Boundary terms in a cluster bound for the spinless t–V model on the ladder with unequal legs at n = 1/2

Spinless fermions move on an infinite one-dimensional lattice with sites A and B in each cell. Each cell's bonds, with the far end's cell offset in brackets, are of three types:
  α (one leg): A–A(1), with t = 1, V = 2
  β (the other leg): B–B(1), with t = 0.3, V = 0.6
  γ (rungs): A–B, with t = 0.5, V = 1
Each site has three bonds.

  H = Σ_bonds [−t T_ij + V q_i q_j],

with T_ij = c†_i c_j + h.c. and q_i = n_i − ½. There are n = 1/2 fermions per site, or 1 per cell, and e is the ground-state energy per site.

Take the cluster A0 B0 A1 B1 A2 B2 A3, with sites numbered 1 to 7 in that order. Sites are named by position, so B1 is site B of cell 1. Which equalities between the means of equivalent operators raise its lower bound on e most, once the weights of H's own terms are optimized?

Bounds are rounded outwards (lower ones down, upper ones up), and a tiny safety margin can shift even round values. Gaps and percentages come from the printed numbers.

Averaging a ground state over the lattice's symmetries keeps its energy and gives equivalent terms equal means. So if a cluster operator h has the same total coefficient, for each type of term, as one cell of H, then 2e = ⟨h⟩, which is at least the lowest level λ of h over all sectors of particle number. Particle–hole symmetry makes a chemical potential unnecessary. A cluster's means refer to the lowest state of h, or to a mixture if there are several. The cluster has the bonds α 13 35 57, β 24 46, γ 12 34 56. Equal weights give
  h = −(1/3)(T_13 + T_35 + T_57) − 0.15(T_24 + T_46) − (1/6)(T_12 + T_34 + T_56) + (2/3)(q_1 q_3 + q_3 q_5 + q_5 q_7) + 0.3(q_2 q_4 + q_4 q_6) + (1/3)(q_1 q_2 + q_3 q_4 + q_5 q_6),
and e ≥ −0.7347. The largest sector has 35 states. Some of the means that should agree are (uncertified)
  T_13 0.759, T_35 0.356, T_57 0.798;
  q_1 q_3 −0.209, q_3 q_5 −0.107, q_5 q_7 −0.212;
  T_24 0.498, T_46 0.639;
  q_2 q_4 −0.167, q_4 q_6 −0.198;
  T_12 0.293, T_34 0.075, T_56 0.231;
  q_1 q_2 −0.119, q_3 q_4 −0.090, q_5 q_6 −0.091.
The optimized weights round to
  h = −0.31 T_13 − 0.4 T_35 − 0.29 T_57 − 0.11 T_24 − 0.19 T_46 − 0.09 T_12 − 0.25 T_34 − 0.16 T_56 + 0.21 q_1 q_3 + 1.4 q_3 q_5 + 0.39 q_5 q_7 + 0.5 q_2 q_4 + 0.1 q_4 q_6 − 0.06 q_1 q_2 + 0.72 q_3 q_4 + 0.34 q_5 q_6.
With 0, 1, 2, … fermions the lowest levels are about 0.90, −0.73, −1.25, −1.399, −1.399, −1.25, −0.73, 0.90. The proved minimum gives e ≥ −1.3989/2 ≥ −0.6995. A separate certificate, not shown, has less rounded coefficients, and its own minimum over all particle numbers gives −0.6994.

Upper bounds come from trial states. Uncorrelated sites, filled at random, have energy 0. A Hartree–Fock state in a doubled cell (densities that differ by up to 0.85 on equivalent sites) gives e ≤ −0.6467. Matrix-product states of bond dimension 16 and 40 give e ≤ −0.6508 and −0.6509. A gap is the distance from a lower bound to −0.6509, relative to the energy 0.6509 gained over the uncorrelated sites.

If operators F and G are equivalent in the lattice, a multiple of F − G may be added to h, and the best one forces ⟨F⟩ = ⟨G⟩. For the five types of operator whose means disagree most, among simple ones on up to three orbitals, imposing just the most violated relation gives
  T_47 − T_16, with mean 0.276: e ≥ −0.6914;
  q_6 T_14 − q_2 T_45, with mean 0.064: e ≥ −0.6949;
  q_1 T_36 − q_7 T_45, with mean 0.058: e ≥ −0.6933;
  q_2 q_5 − q_1 q_6, with mean 0.055: e ≥ −0.6925;
  q_7 T_14 − q_1 T_67, with mean 0.055: e ≥ −0.6939.
Each step below makes such trials and keeps the best, reoptimizing all coefficients. An arrow is a translation, and ~ another symmetry.
step | F | G | their sites | ⟨F⟩, ⟨G⟩ before | both after | lower bound | its rise as a share of the starting gap
1 | T_47 | T_16 | B1 A3 ~ A0 B2 | −0.151, −0.427 | −0.169 | −0.6914 | 16%
2 | q_2 T_14 | q_6 T_45 | B0 A0 B1 ~ B2 B1 A2 | 0.024, −0.028 | −0.004 | −0.6863 | 11%
3 | q_3 T_67 | q_7 T_36 | A1 B2 A3 ~ A3 A1 B2 | 0.012, −0.037 | −0.014 | −0.6835 | 5.8%
4 | q_2 q_5 | q_1 q_6 | B0 A2 ~ A0 B2 | −0.093, −0.112 | −0.099 | −0.6826 | 1.9%
5 | q_1 T_23 | q_5 T_36 | A0 B0 A1 ~ A2 A1 B2 | −0.012, −0.027 | −0.022 | −0.6820 | 1.2%
6 | q_6 q_7 | q_1 q_4 | B2 A3 ~ A0 B1 | 0.109, 0.095 | 0.097 | −0.6814 | 1.2%
7 | q_6 T_45 | q_4 T_36 | B2 B1 A2 ~ B1 A1 B2 | 0.004, −0.010 | −0.002 | −0.6809 | 1.0%
8 | q_2 T_45 | q_4 T_67 | B0 B1 A2 → B1 B2 A3 | 0.045, 0.029 | 0.041 | −0.6807 | 0.4%
9 | T_25 | T_16 | B0 A2 ~ A0 B2 | −0.077, −0.096 | −0.082 | −0.6806 | 0.2%

At step 2 the largest mismatch, 0.062 between q_6 T_14 and q_2 T_45, would have gained 0.0028, against 0.0051 for the one kept.

Optimizing the weights of H's terms imposes 10 relations and gives −0.6994. Whole families add to that:
family | more relations | lower bound | share of that gap closed
+ q_k T_ij | 22 | −0.6824 | 35%
+ T_ij | 2 | −0.6913 | 17%
+ q_i q_j | 7 | −0.6921 | 15%
+ the families on up to two orbitals together | 9 | −0.6879 | 24%
+ the families on up to three orbitals together | 31 | −0.6798 | 40%
The single families' largest mismatches at the optimized weights are q_6 T_14 0.121 against q_2 T_45 0.057; T_47 −0.151 against T_16 −0.427; q_2 q_5 −0.083 against q_1 q_6 −0.138.
The last row took 0.3 s from a warm start, and the nine chosen relations reach 96% of its gain over their starting point.

The gap 0.0289 of the best bound splits among the terms of H by the difference of their uncertified means:
term | coefficient per site | mean in the bound | in the best trial state | part of the gap
T_ij on α bonds | −0.5 | 0.5828 | 0.4689 | 0.057
q_i q_j on α bonds | 1 | −0.1729 | −0.1710 | 0.002
T_ij on β bonds | −0.15 | 0.5157 | 0.3327 | 0.027
q_i q_j on β bonds | 0.3 | −0.1874 | −0.1987 | −0.003
T_ij on γ bonds | −0.25 | 0.1142 | 0.2345 | −0.030
q_i q_j on γ bonds | 0.5 | −0.1068 | −0.1547 | −0.024

Result: −0.6798 ≤ e ≤ −0.6509, a gap of 4.4%. The lower bound comes from adding the families on up to three orbitals together, by a separate certificate that is not shown.